Density-matrix bounds for HAsPH as As–P–H1 bends, (6e, 6o)

The model geometry is planar Cs, with these bond lengths in Å: As–P 2.13; P–H1 1.44; As–H2 1.53. Angles: H1–P–As 93°, H2–As–P 93°. Dihedral: H1–P–As–H2 180°. From there the angle As–P–H1 is set to θ = 75°, 90°, 105°, 120°, 135°, 150°, 165° and 180°, the two arms turning rigidly in the molecular plane. At each point H is the Coulomb Hamiltonian of 6 electrons in the 6 natural orbitals of a ¹A′ CASSCF/cc-pVDZ solution, with 22 inner orbitals (17 a′, 5 a″) kept full. This finite model is defined by its integrals in double precision, and its lower bounds say nothing about the continuum.

Orbitals at 90° (Cs labels; main atomic weights):
1 (a′): σ(P–H1); P 3p 48%, H1 1s 41%
2 (a′): σ(As–P); P 3p 47%, As 4p 42%
3 (a″): π(As–P); P 3p 50%, As 4p 49%
4 (a″): π*(As–P); As 4p 50%, P 3p 49%
5 (a′): σ*(As–P); P 3p 41%, As 4p 41%
6 (a′): σ*(P–H1); H1 1s 46%, P 3p 38%

E(θ) is H's lowest singlet eigenvalue, in millihartree (mEh) from −2576.047 hartree. The correlation energy will mean its depth below the restricted Hartree–Fock solution of H that is reached from Φ, the closed-shell determinant of these orbitals with most weight in that state. How do the lower bounds hold up along this path, and do MP2 or coupled cluster fall below them?

Energy bounds are rounded outwards (lower ones down, upper ones up), and MP2, CCSD and CCSD(T) energies towards E. The bounds' gaps, and the percentages that follow, come from the printed numbers.

⟨H⟩ is linear in the one- and two-electron density matrices (the moments), so its minimum under conditions that every state obeys is a lower bound, here certified in interval arithmetic. The minimizing moments are called the optimum. With annihilators a, occupations n = a†a and their total N, ⟨B†B⟩ ≥ 0 for any linear combination B of monomials aa (D), a†a† (Q) or a†a (G). For aaa (T1) or a†aa (T2), the three-electron terms cancel in ⟨B†B + BB†⟩ ≥ 0. The moments are spin-invariant, and obey the sum rules ⟨X(N − 6)⟩ = ⟨XS_z⟩ = 0 for X = 1 or a†a.

Full CI gives the trial state Ψ (¹A′), which is numerically exact, so the gaps below are the lower bounds' own slack.
θ | natural occupations | weight of Φ | correlation energy | E ≤
75° | 1.97 1.97 1.88 0.12 0.03 0.02 | 0.91 | 66.3 | −52.694
90° | 1.98 1.97 1.88 0.12 0.03 0.02 | 0.92 | 64.7 | −64.492
105° | 1.98 1.97 1.88 0.12 0.03 0.02 | 0.92 | 64.2 | −62.493
120° | 1.97 1.97 1.88 0.12 0.04 0.02 | 0.91 | 65.1 | −49.803
135° | 1.97 1.97 1.88 0.12 0.04 0.02 | 0.91 | 67.1 | −28.879
150° | 1.97 1.96 1.87 0.13 0.05 0.02 | 0.90 | 69.9 | −2.796
165° | 1.97 1.96 1.87 0.13 0.06 0.02 | 0.90 | 71.5 | 22.862
180° | 1.98 1.95 1.87 0.13 0.05 0.01 | 0.90 | 69.6 | 35.490

Lower bounds, with each gap as a share of the correlation energy:
θ | DQ | DQG | DQG+T1 | DQG+T1+T2
75° | −233.8 (273%) | −56.46 (5.7%) | −53.760 (1.6%) | −52.893 (0.30%)
90° | −217.9 (237%) | −68.14 (5.6%) | −65.490 (1.5%) | −64.648 (0.24%)
105° | −201.3 (216%) | −66.18 (5.7%) | −63.459 (1.5%) | −62.628 (0.21%)
120° | −183.5 (205%) | −53.69 (6.0%) | −50.838 (1.6%) | −49.948 (0.22%)
135° | −165.0 (203%) | −33.22 (6.5%) | −30.108 (1.8%) | −29.065 (0.28%)
150° | −147.4 (207%) | −7.92 (7.3%) | −4.340 (2.2%) | −3.046 (0.36%)
165° | −132.6 (217%) | 16.50 (8.9%) | 20.85 (2.8%) | 22.551 (0.43%)
180° | −119.2 (222%) | 28.22 (10%) | 33.31 (3.1%) | 35.214 (0.40%)
mean seconds | 0.03 | 0.05 | 0.09 | 0.4

Next is the DQG optimum, uncertified. An eigenvalue is the least value of a condition's mean square over B with coefficients of norm 1 (– if above −10⁻⁵).
θ | DQG gap | largest difference from Ψ's occupations | T1 eigenvalue | T2 eigenvalue | gap closed by T1
75° | 3.766 | 0.011 | −0.0070 | −0.0085 | 72%
90° | 3.648 | 0.010 | −0.0049 | −0.0063 | 73%
105° | 3.687 | 0.010 | −0.0054 | −0.0076 | 74%
120° | 3.887 | 0.011 | −0.0051 | −0.0073 | 73%
135° | 4.341 | 0.012 | −0.0069 | −0.0086 | 72%
150° | 5.124 | 0.014 | −0.0088 | −0.010 | 70%
165° | 6.362 | 0.016 | −0.0099 | −0.012 | 68%
180° | 7.27 | 0.012 | −0.0089 | −0.013 | 70%

At 90°, Ψ has the leading weights |222000⟩ 0.915, |220200⟩ 0.049, |211110⟩ 0.014 (digits are occupations of that point's natural orbitals, in order). The DQG optimum violates T2, for example on orbitals 2 [σ(As–P)], 3 [π(As–P)] and 4 [π*(As–P)]. Take B₁ = a†₂↓a₄↓a₃↑ and B₂ = a†₂↑a₄↑a₃↑ (braces are anticommutators).
rounded mean of | Ψ | DQG
{B₁†, B₁} = (1−n₂↓)n₃↑n₄↓ + n₂↓(1−n₃↑)(1−n₄↓) = n₂↓ − n₂↓n₃↑ − n₂↓n₄↓ + n₃↑n₄↓ | 0.0050 | 0.0023
{B₂†, B₂} = (1−n₂↑)n₃↑n₄↑ + n₂↑(1−n₃↑)(1−n₄↑) | 0.0021 | 0.0008
{B₁†, B₂} = −[n₃↑ + (1−n₃↑)]a†₂↑a†₄↓a₄↑a₂↓ = −a†₂↑a†₄↓a₄↑a₂↓ | −0.0021 | −0.0028
In the last column the cross term's size exceeds the Cauchy–Schwarz limit √(0.0023×0.0008) = 0.0014. For B = B₁ + B₂, ⟨B†B + BB†⟩ = 0.0023 + 0.0008 − 2×0.0028 = −0.0025, against 0.0029 in Ψ. Alone, this 2×2 block gives E ≥ −68.11, closing 0.8% of the gap.

That optimum also violates T1, for example on orbitals 3 [π(As–P)], 4 [π*(As–P)] and 5 [σ*(As–P)]. Take B₁ = a₅↑a₄↑a₃↓ and B₂ = a₅↓a₄↑a₃↑.
rounded mean of | Ψ | DQG
{B₁†, B₁} = n₃↓n₄↑n₅↑ + (1−n₃↓)(1−n₄↑)(1−n₅↑) = 1 − n₃↓ − n₄↑ − n₅↑ + n₃↓n₄↑ + n₃↓n₅↑ + n₄↑n₅↑ | 0.0044 | 0.0019
{B₂†, B₂} = n₃↑n₄↑n₅↓ + (1−n₃↑)(1−n₄↑)(1−n₅↓) | 0.0016 | 0.0011
{B₁†, B₂} = [n₄↑ + (1−n₄↑)]a†₃↓a†₅↑a₅↓a₃↑ = a†₃↓a†₅↑a₅↓a₃↑ | 0.0022 | 0.0029
In the last column the cross term's size exceeds the Cauchy–Schwarz limit √(0.0019×0.0011) = 0.0014. For B = B₁ − B₂, ⟨B†B + BB†⟩ = 0.0019 + 0.0011 − 2×0.0029 = −0.0028, against 0.0016 in Ψ. Alone, this 2×2 block gives E ≥ −68.12, closing 0.5% of the gap.

At 180°, where the DQG gap is largest in mEh, Ψ has the leading weights |222000⟩ 0.904, |220200⟩ 0.049, |211110⟩ 0.012. The DQG optimum violates T1, for example on orbitals 1 [σ(P–H1)], 3 [π(As–P)] and 4 [π*(As–P)]. Take B₁ = a₄↑a₁↓a₁↑ and B₂ = a₄↑a₃↓a₃↑.
rounded mean of | Ψ | DQG
{B₁†, B₁} = n₁↑n₁↓n₄↑ + (1−n₁↑)(1−n₁↓)(1−n₄↑) = 1 − n₁↑ − n₁↓ − n₄↑ + n₁↑n₁↓ + n₁↑n₄↑ + n₁↓n₄↑ | 0.0618 | 0.0614
{B₂†, B₂} = n₃↑n₃↓n₄↑ + (1−n₃↑)(1−n₃↓)(1−n₄↑) | 0.0033 | 0.0005
{B₁†, B₂} = [n₄↑ + (1−n₄↑)]a†₁↑a†₁↓a₃↓a₃↑ = a†₁↑a†₁↓a₃↓a₃↑ | 0.0085 | 0.0157
In the last column the cross term's size exceeds the Cauchy–Schwarz limit √(0.0614×0.0005) = 0.0055. For B = B₁ − 3B₂, ⟨B†B + BB†⟩ = 0.0614 + 9×0.0005 − 6×0.0157 = −0.0283, against 0.0405 in Ψ. Alone, this 2×2 block gives E ≥ 28.32, closing 1.4% of the gap.

That optimum also violates T2, for example on orbitals 2 [σ(As–P, P–H1)], 3 [π(As–P)], 4 [π*(As–P)] and 5 [σ*(As–P, P–H1)]. Take B₁ = a†₃↓a₄↑a₂↑ and B₂ = a†₄↓a₅↑a₄↑.
rounded mean of | Ψ | DQG
{B₁†, B₁} = n₂↑(1−n₃↓)n₄↑ + (1−n₂↑)n₃↓(1−n₄↑) = n₃↓ − n₂↑n₃↓ + n₂↑n₄↑ − n₃↓n₄↑ | 0.0649 | 0.0679
{B₂†, B₂} = n₄↑(1−n₄↓)n₅↑ + (1−n₄↑)n₄↓(1−n₅↑) | 0.0049 | 0.0008
{B₁†, B₂} = −[n₄↑ + (1−n₄↑)]a†₂↑a†₄↓a₅↑a₃↓ = −a†₂↑a†₄↓a₅↑a₃↓ | −0.0123 | −0.0156
In the last column the cross term's size exceeds the Cauchy–Schwarz limit √(0.0679×0.0008) = 0.0074. For B = B₁ + 3B₂, ⟨B†B + BB†⟩ = 0.0679 + 9×0.0008 − 6×0.0156 = −0.0185, against 0.0352 in Ψ. Alone, this 2×2 block gives E ≥ 28.27, closing 0.7% of the gap.

MP2, CCSD (iterated from the CISD amplitudes) and CCSD(T) are floating-point values for the same H, on the restricted Hartree–Fock solution that Φ relaxes to.
θ | HOMO–LUMO gap (hartree) | MP2 | CCSD | CCSD(T)
75° | 0.38 | −35.6 | −52.21 | −52.25
90° | 0.38 | −46.8 | −64.09 | −64.11
105° | 0.38 | −44.2 | −62.12 | −62.14
120° | 0.38 | −30.8 | −49.40 | −49.45
135° | 0.38 | −8.9 | −28.39 | −28.50
150° | 0.38 | 18.3 | −2.13 | −2.34
165° | 0.38 | 44.5 | 23.80 | 23.40
180° | 0.37 | 56.8 | 36.41 | 35.97
All the values shown lie above the upper bounds, and so above E.

One point's lower bound and another's upper bound enclose E(180°) − E(90°), which the trial energies put at 99.982.
conditions | at least | at most | width over that
DQG | 28.22 − (−64.492) = 92.712 | 35.490 − (−68.14) = 103.63 | 11%
DQG+T1 | 33.31 − (−64.492) = 97.802 | 35.490 − (−65.490) = 100.98 | 3.2%
DQG+T1+T2 | 35.214 − (−64.492) = 99.706 | 35.490 − (−64.648) = 100.138 | 0.43%
DQG+T1 proves that 90° is the lowest of these points in this orbital space, whereas DQG cannot rule out 105°.